Building Bazley's bound for ¹A₁, ³A₁ and ³B₂ in two electrons on charges 1, 1/2 and 1/2 (equilateral triangle, R = 2 bohr)

Two electrons move in the continuum around fixed point charges: X(1), X(2) and X(3) form an equilateral triangle of side R, where R = 2. In atomic units Ĥ = h₁ + h₂ + 1/r₁₂, with h = −∇²/2 − 1/r_X(1) − (1/2)/r_X(2) − (1/2)/r_X(3). Energies omit the Coulomb energy among the centres, (1/4)/2 + 2·(1/2)/2 = 0.625. The point group is C2v, with X(1) at (0, 0, 0.87), X(2) at (0, 1.00, −0.87) and X(3) at (0, −1.00, −0.87). In each of the sectors ¹A₁ (totally symmetric), ³A₁ and ³B₂ (transforming like y), the levels are E₀ ≤ E₁ ≤ …, with each multiplet counted once. Which configurations carry the lower bound on E₀?

Bounds are rounded outwards (lower ones down, upper ones up). Gaps and percentages come from the printed numbers.

The states of h below −0.096 are counted by the eigenvalues above 1 of its Birman–Schwinger kernel. Expanding that in 1518 Sturmians, with a bound on the rest, shows that eigenvalue number 31 is at most 0.932, so there are only 30: 13×a₁ + 7×b₂ + 7×b₁ + 3×a₂. Gaussian orbitals |i⟩ approximate those, and 5×a₁ + 3×b₁ + 2×b₂ + a₂ more, marked °, allow for correlation. Bounds on their residuals prove h ≥ Σ eᵢ|i⟩⟨i| − 0.096(1 − P), where P projects on all 41. These are the main ones used below, with their radius about the centre of charge, their mean inverse distance from each kind of centre (which shows where they sit) and their e:

orbital | √⟨r²⟩ | ⟨1/r_X(1)⟩ | ⟨1/r_X(2)⟩ | e
1a₁ | 1.61 | 0.98 | 0.60 | −1.0297
2a₁ | 2.60 | 0.57 | 0.53 | −0.5474
1b₂ | 2.94 | 0.41 | 0.48 | −0.4779
3a₁ | 4.6 | 0.33 | 0.27 | −0.3492
4a₁ | 6.0 | 0.24 | 0.24 | −0.2359
2b₂ | 5.4 | 0.24 | 0.24 | −0.2323
5a₁ | 6.0 | 0.22 | 0.22 | −0.2241
3b₂ | 7.0 | 0.19 | 0.21 | −0.2125
7a₁ | 9.2 | 0.17 | 0.15 | −0.1739
4b₂ | 11 | 0.13 | 0.13 | −0.1294
13a₁ | 15 | 0.10 | 0.09 | −0.1041
9b₂° | 5.7 | 0.46 | 0.51 | −0.0113
17a₁° | 6.0 | 0.64 | 0.41 | 0.0232
18a₁° | 2.4 | 1.22 | 0.57 | 0.4629

Without repulsion a configuration has its bare energy, the sum of its e. A state with an electron outside P is only known to lie above −1.0297 − 0.096 = −1.1257, a ceiling on every bound from these orbitals. Bazley's projection restores part of the repulsion: by Cauchy–Schwarz, 1/r₁₂ is at least the operator that is (Q r₁₂ Q)⁻¹ on a set Q of configurations and 0 elsewhere, so that replacement lowers every level. A bound is set either by an eigenvalue of the matrix inside Q or by something left outside. Q starts from the lowest configuration. Each later step adds the lowest one outside if that holds the bound down, and otherwise the one that gains most at that step. The first few give a certificate: with their bare energies D on a diagonal and a rounded matrix M ≥ Q r₁₂ Q, completing squares in D + M⁻¹ − x leaves as many negative ones as there are eigenvalues below x. That is done with the exact M⁻¹ and shown rounded, without terms under 0.0005, and rounding M and x can leave it a little below the table's row for the same configurations. The conclusions use each table's last row, and not these short certificates.

¹A₁ has 18·19/2 (a₁⊗a₁) + 9·10/2 (b₂⊗b₂) + 10·11/2 (b₁⊗b₁) + 4·5/2 (a₂⊗a₂) = 281 configurations. From above, 256 correlated Gaussians give −1.5046, which leaves 0.5548 to recover from bare (1a₁)².

added to Q | its bare energy | bound set by | E₀ ≥ | recovered
(1a₁)² | −1.0297 − 1.0297 = −2.0594 | 1a₁ 2a₁ | −1.5771 | 86.9%
1a₁ 2a₁ | −1.0297 − 0.5474 = −1.5771 | Q's matrix | −1.5641 | 89.3%
1a₁ 3a₁ | −1.0297 − 0.3492 = −1.3789 | Q's matrix | −1.5572 | 90.5%
1a₁ 17a₁° | −1.0297 + 0.0232 = −1.0065 | Q's matrix | −1.5520 | 91.5%
(2a₁)² | −0.5474 − 0.5474 = −1.0948 | Q's matrix | −1.5476 | 92.2%
1a₁ 7a₁ | −1.0297 − 0.1739 = −1.2036 | Q's matrix | −1.5450 | 92.7%
1a₁ 13a₁ | −1.0297 − 0.1041 = −1.1338 | Q's matrix | −1.5425 | 93.2%
all 281 |  | Q's matrix | −1.5204 | 97.2%

For the first three, with x = −1.559:

rows of M | rows of M⁻¹, to four decimals | diagonal of D + M⁻¹ − x
2.02  −0.25  −0.53 | 0.5167  0.0472  0.0603 | 0.0163
−0.25  2.52  0.17 | 0.0472  0.4022  −0.0098 | 0.3841
−0.53  0.17  4.41 | 0.0603  −0.0098  0.2344 | 0.4145

The quadratic form is about 0.414(v₃ + 0.145v₁ − 0.024v₂)² + 0.384(v₂ + 0.127v₁)² + 0.0014v₁². Outside Q nothing is below 1a₁ 4a₁ at −1.2656, so E₀ ≥ −1.559, against the table's −1.5572.

³A₁ has 18·17/2 (a₁⊗a₁) + 9·8/2 (b₂⊗b₂) + 10·9/2 (b₁⊗b₁) + 4·3/2 (a₂⊗a₂) = 240 configurations. From above, 256 correlated Gaussians give −1.2429, which leaves 0.3342 to recover from bare 1a₁ 2a₁.

added to Q | its bare energy | bound set by | E₀ ≥ | recovered
1a₁ 2a₁ | −1.0297 − 0.5474 = −1.5771 | 1a₁ 3a₁ | −1.3789 | 59.3%
1a₁ 3a₁ | −1.0297 − 0.3492 = −1.3789 | 1a₁ 4a₁ | −1.2656 | 93.2%
1a₁ 4a₁ | −1.0297 − 0.2359 = −1.2656 | Q's matrix | −1.2622 | 94.2%
2a₁ 3a₁ | −0.5474 − 0.3492 = −0.8966 | Q's matrix | −1.2589 | 95.2%
2a₁ 17a₁° | −0.5474 + 0.0232 = −0.5242 | Q's matrix | −1.2574 | 95.7%
2a₁ 7a₁ | −0.5474 − 0.1739 = −0.7213 | Q's matrix | −1.2564 | 96.0%
1a₁ 18a₁° | −1.0297 + 0.4629 = −0.5668 | Q's matrix | −1.2556 | 96.2%
all 240 |  | Q's matrix | −1.2459 | 99.1%

For the first four, with x = −1.261:

rows of M | rows of M⁻¹, to four decimals | diagonal of D + M⁻¹ − x
3.18  −0.12  −0.57  −0.53 | 0.3255  0.0091  0.0296  0.0323 | 0.0094
−0.12  4.51  0.15  −0.20 | 0.0091  0.2226  −0.0051  0.0098 | 0.1047
−0.57  0.15  5.96  0.24 | 0.0296  −0.0051  0.1710  −0.0051 | 0.1664
−0.53  −0.20  0.24  5.18 | 0.0323  0.0098  −0.0051  0.1970 | 0.5614

The quadratic form is about 0.561(v₄ + 0.058v₁ + 0.017v₂ − 0.009v₃)² + 0.166(v₃ + 0.180v₁ − 0.030v₂)² + 0.104(v₂ + 0.091v₁)² + 0.0013v₁². Outside Q nothing is below 1a₁ 5a₁ at −1.2538, so E₀ ≥ −1.261, against the table's −1.2589.

³B₂ has 18·9 (a₁⊗b₂) + 10·4 (b₁⊗a₂) = 202 configurations. From above, 256 correlated Gaussians give −1.1949, which leaves 0.3127 to recover from bare 1a₁ 1b₂.

added to Q | its bare energy | bound set by | E₀ ≥ | recovered
1a₁ 1b₂ | −1.0297 − 0.4779 = −1.5076 | 1a₁ 2b₂ | −1.2620 | 78.5%
1a₁ 2b₂ | −1.0297 − 0.2323 = −1.2620 | 1a₁ 3b₂ | −1.2422 | 84.9%
1a₁ 3b₂ | −1.0297 − 0.2125 = −1.2422 | Q's matrix | −1.2107 | 94.9%
1b₂ 3a₁ | −0.4779 − 0.3492 = −0.8271 | Q's matrix | −1.2076 | 95.9%
1a₁ 9b₂° | −1.0297 − 0.0113 = −1.0410 | Q's matrix | −1.2067 | 96.2%
1b₂ 17a₁° | −0.4779 + 0.0232 = −0.4547 | Q's matrix | −1.2058 | 96.5%
2a₁ 2b₂ | −0.5474 − 0.2323 = −0.7797 | Q's matrix | −1.2052 | 96.7%
all 202 |  | Q's matrix | −1.1976 | 99.1%

For the first four, with x = −1.21:

rows of M | rows of M⁻¹, to four decimals | diagonal of D + M⁻¹ − x
3.36  −0.10  −0.74  −0.55 | 0.3098  0.0043  0.0326  0.0299 | 0.0122
−0.10  5.19  0.17  0.11 | 0.0043  0.1930  −0.0043  −0.0033 | 0.1410
−0.74  0.17  6.81  0.21 | 0.0326  −0.0043  0.1506  −0.0024 | 0.1184
−0.55  0.11  0.21  5.46 | 0.0299  −0.0033  −0.0024  0.1863 | 0.5692

The quadratic form is about 0.569(v₄ + 0.052v₁ − 0.006v₂ − 0.004v₃)² + 0.141(v₂ + 0.032v₁ − 0.030v₃)² + 0.118(v₃ + 0.278v₁)² + 0.0014v₁². Outside Q nothing is below 1a₁ 4b₂ at −1.1591, so E₀ ≥ −1.21, against the table's −1.2076.

Taking out of the full Q every configuration with an orbital of one symmetry lowers the bounds by:

orbitals | ¹A₁ | ³A₁ | ³B₂
a₁ | 0.5390 (to bare (1a₁)²) | 0.3312 (to bare 1a₁ 2a₁) | 0.3100 (to bare 1a₁ 1b₂)
b₂ | 0.0074 | 0.0018 | 0.3100 (to bare 1a₁ 1b₂)
b₁ | 0.0066 | 0.0015 | 0.0014
a₂ | 0.0002 | 0.0001 | 0.0014

The full bounds took 20 s. In the vector that attains each (uncertified), the slack comes from the projected repulsion and from replacing h by e. Those two parts reach from the unrounded bound up to that vector's own true energy, and so need not add up to the gap to the Gaussians' upper bound. That gap is also given relative to the ionization energy (the ion's ground energy, from a separate trial function, less this level's upper bound: −1.029 + 1.504 = 0.475 for ¹A₁, −1.029 + 1.242 = 0.213 for ³A₁, −1.029 + 1.194 = 0.165 for ³B₂).

sector | leading weights | true − projected repulsion | ⟨h₁ + h₂⟩ − bare | gap
¹A₁ | (1a₁)² 0.911, 1a₁ 3a₁ 0.041, 1a₁ 2a₁ 0.020 | 0.4894 − 0.4722 = 0.0172 | 0.0029 | 0.0158 (3.3%)
³A₁ | 1a₁ 2a₁ 0.909, 1a₁ 4a₁ 0.050, 1a₁ 5a₁ 0.013 | 0.3000 − 0.2975 = 0.0025 | 0.0018 | 0.0030 (1.4%)
³B₂ | 1a₁ 1b₂ 0.873, 1a₁ 3b₂ 0.109 | 0.2729 − 0.2710 = 0.0019 | 0.0018 | 0.0027 (1.6%)